Moment hierarchy for the spin-1/2 XY model in a field on the doubly decorated triangular lattice, J = (1, 1), h = 0.8

Spins 1/2 with Pauli matrices X, Y, Z sit on the infinite triangular lattice with two extra sites in a row on every bond. Its 2D cell has seven sites (A, B1 to B6), and B2(−1,0) is B2 shifted by (−1,0) cells. Each cell's nine bonds form two symmetry classes:
class 1, J₁ = 1: A–B1, A–B2, A–B3, A–B4, A–B5, A–B6 (making six-arm stars)
class 2, J₂ = 1: B1–B2(−1,0), B3–B5(0,1), B4–B6(−1,1) (making dimers)
H = Σ J (XᵢXⱼ + YᵢYⱼ) − h Σ Zᵢ counts each bond once, with h = 0.8. Bound the ground-state energy per site, e.

Bounds and proved ranges are rounded outwards (lower ends down, upper ends up). Gaps and percentages come from the printed numbers.

Let t₁, t₂ be the means of ⟨XX + YY⟩ over each class and m(A), m(B) those of ⟨Z⟩ over each letter's sites. Then e = (6/7)t₁ + (3/7)t₂ − (4/35)m(A) − (24/35)m(B). Averaged over spin rotations about z, a bond has ⟨XX⟩ = ⟨YY⟩ = t/2. Squares give a first bound. Products are symmetrized, so that anticommuting strings cancel, and a string outside H is bounded by ±1.
Call A site 0 and B1, B2, B3, B4, B5, B6 sites 1 to 6, with T₁ = X₀X₁+X₀X₂+X₀X₃+X₀X₄+X₀X₅+X₀X₆+Y₀Y₁+Y₀Y₂+Y₀Y₃+Y₀Y₄+Y₀Y₅+Y₀Y₆ and T₂ = Z₀. For V = −6.62 − 0.71 T₁ + T₂,
  0 ≤ V² = 43.8244 + 9.4004 T₁ − 13.24 T₂ + 0.5041 T₁² − 1.42 T₁T₂ + T₂².
On average T₁ = 6t₁, T₂ = m(A), T₁² ≤ 84, T₁T₂ = 0 and T₂² = 1, so 56.4024 t₁ − 13.24 m(A) ≥ −87.1688.
Call B1 site 0 and A, B2(−1,0) sites 1 to 2, with T₁ = X₀X₁+Y₀Y₁, T₂ = X₀X₂+Y₀Y₂ and T₃ = Z₀. For V = −2.25 − 0.54 T₁ − 0.62 T₂ + T₃,
  0 ≤ V² = 5.0625 + 2.43 T₁ + 2.79 T₂ − 4.5 T₃ + 0.2916 T₁² + 0.6696 T₁T₂ − 1.08 T₁T₃ + 0.3844 T₂² − 1.24 T₂T₃ + T₃².
On average T₁ = t₁, T₂ = t₂, T₃ = m(B), T₁² ≤ 4, T₁T₂ ≤ 2, T₁T₃ = 0, T₂² ≤ 4, T₂T₃ = 0 and T₃² = 1, so 2.43 t₁ + 2.79 t₂ − 4.5 m(B) ≥ −10.1057.
Multiplying by 0.008632 and 0.1524 and adding gives e ≥ −2.29255 + R, with the remainder R = −0.00006 t₁ + 0.00338 t₂ + 0.000002 m(A) + 0.00009 m(B) (rounded away from zero). Since t₁ ≤ 2, t₂ ≥ −2, m(A) ≥ −1 and m(B) ≥ −1, R ≥ −0.00698. So e ≥ −2.2996.

Any state bounds e from above. These repeat a unit along the given cell vectors, perhaps with commuting or disjoint gates on top, so that interval arithmetic can evaluate them on the infinite lattice.
optimized unit | repeated by | e ≤
21 unentangled spins | (1,1) (1,−2) | −1.3597
21 spins with 27 commuting gates exp(−iθSᶻSᶻ), one a bond, in local axes | (1,1) (1,−2) | −1.4760
one 13-site and one 8-site cluster | (1,1) (1,−2) | −1.4553
one 13-site and one 8-site cluster joined by three 4-site and two 2-site gates | (1,1) (1,−2) | −1.4917

The matrix ⟨P†Q⟩ over any list of operators is positive semidefinite in every state. A ground state averaged over symmetries keeps its energy, so entries can be equated under translations and 12 point operations, and many vanish or coincide by spin symmetries and time reversal. Optimizing over the remaining entries, or moments, is a semidefinite program, whose dual certificate is verified in interval arithmetic. Lists are centred on A and B1, with 1 included, and reach is the sum of an operator's sites' distances from the centre, in bonds. For example, with A, B1, B2, B3 as sites 0 to 3, the matrix's real part includes
P \ Q | X₀ | X₁ | X₂ | iZ₀Y₂ | iZ₀Y₃
X₀ | 1 | (1/2)t₁ | (1/2)t₁ | (1/2)t₁ | (1/2)t₁
X₁ | (1/2)t₁ | 1 | ⟨X₁X₂⟩ | 0 | 0
X₂ | (1/2)t₁ | ⟨X₁X₂⟩ | 1 | −⟨Z₀Z₂⟩ | 0
iZ₀Y₂ | (1/2)t₁ | 0 | −⟨Z₀Z₂⟩ | 1 | ⟨Y₂Y₃⟩
iZ₀Y₃ | (1/2)t₁ | 0 | 0 | ⟨Y₂Y₃⟩ | 1

rung | operators added (how many at each centre) | moments | e ≥ | relative gap to −1.4917 | uncertified t₁, t₂, m(A), m(B) | seconds
1 | X, Y, Z to reach 1 (21+9); H's own bond strings to reach 1 (12+4) | 19 | −1.9101 | 28% | −1.26, −1.45, 0.16, 0.27 | <0.1
2 | X, Y, Z to reach 4 (147+87); H's own bond strings to reach 5 (36+36) | 271 | −1.8538 | 24% | −1.24, −1.51, 0.14, 0.19 | 0.2
3 | other Pauli strings on bonds to reach 3 (84+56) | 541 | −1.6069 | 7.7% | −1.01, −1.20, 0.08, 0.32 | 0.6
4 | products of spins two steps apart to reach 2 (189+63) | 1224 | −1.5664 | 5.0% | −0.97, −1.21, 0.07, 0.30 | 2
5 | X, Y, Z to reach 5 (201+165); H's own bond strings to reach 7 (96+56); other Pauli strings on bonds to reach 5 (126+126); three-spin products to reach 2 (405+27) | 4071 | −1.5540 | 4.2% | −0.96, −1.20, 0.08, 0.30 | 31
Three-spin products live on connected triples.

Starting from rung 4's −1.5664, each group of operators is either dropped or extended by one shell, and the extensions' gains were used to choose rung 5:
operators | e ≥ if dropped | next reach (how many) | moments | e ≥ if extended
X, Y, Z | −1.6438 | 5 (201+165) | 1514 | −1.5635
H's own bond strings | −1.5790 | 7 (96+56) | 1507 | −1.5663
other Pauli strings on bonds | −1.6171 | 5 (126+126) | 1655 | −1.5632
products of spins two steps apart | −1.6069 | 4 (243+243) | 2365 | −1.5628
three-spin products | absent | 2 (405+27) | 2087 | −1.5603
Dropping X, Y, Z costs most, 0.0774 or 104% of that rung's gap. Of the extensions that were run, that of three-spin products gains most, 0.0061 or 8.2% of that rung's gap.

Rung 5 raises the −2.2996 worked out above to −1.5540, with a separate certificate that isn't printed. So −1.5540 ≤ e ≤ −1.4917, which is 0.1320 to 0.1943 below the unentangled state's −1.3597. Diagonalizing 14 sites with periods (1,0) (1,−2) gives an uncertified −1.4324, which the upper bound rules out for the infinite lattice. Minimizing and maximizing a mean under rung 4 and e ≤ −1.4917 bounds it too.
symmetry-averaged mean | rung 5, uncertified | best trial state | proved range
t₁ | −0.962 | −0.920 | −1.092 to −0.751
t₂ | −1.196 | −1.095 | −1.693 to −0.620
m(A) | 0.079 | 0.084 | not run
m(B) | 0.303 | 0.327 | 0.026 to 0.600
XX on A–B1(1,0) (2 steps) | 0.356 | not run | 0.193 to 0.461
XX on A–A(1,0) (3 steps) | −0.211 | not run | −0.375 to 0.125
XX on A–B1(0,1) (4 steps) | 0.057 | not run | −0.121 to 0.216
XX on A–B1(0,−1) (4 steps) | 0.287 | not run | not run

At other values of h, rung 4 and a state with commuting gates, its repeating unit and angles chosen afresh for each row, give these bounds, beside the rung's uncertified means:
h | e ≥ | e ≤ | relative gap | t₁ | t₂ | m(A) | m(B) | XX on A–B1(1,0)
0.2 | −1.4718 | −1.3726 | 7.2% | −0.95 | −1.51 | 0.02 | 0.06 | 0.37
0.4 | −1.4892 | −1.3924 | 7.0% | −0.96 | −1.44 | 0.04 | 0.13 | 0.37
0.6 | −1.5202 | −1.4264 | 6.6% | −0.97 | −1.34 | 0.06 | 0.21 | 0.37
1 | −1.6288 | −1.5425 | 5.6% | −0.96 | −1.05 | 0.09 | 0.40 | 0.35
1.2 | −1.7087 | −1.6262 | 5.1% | −0.94 | −0.87 | 0.11 | 0.50 | 0.33
1.6 | −1.9212 | −1.8430 | 4.2% | −0.84 | −0.51 | 0.16 | 0.69 | 0.26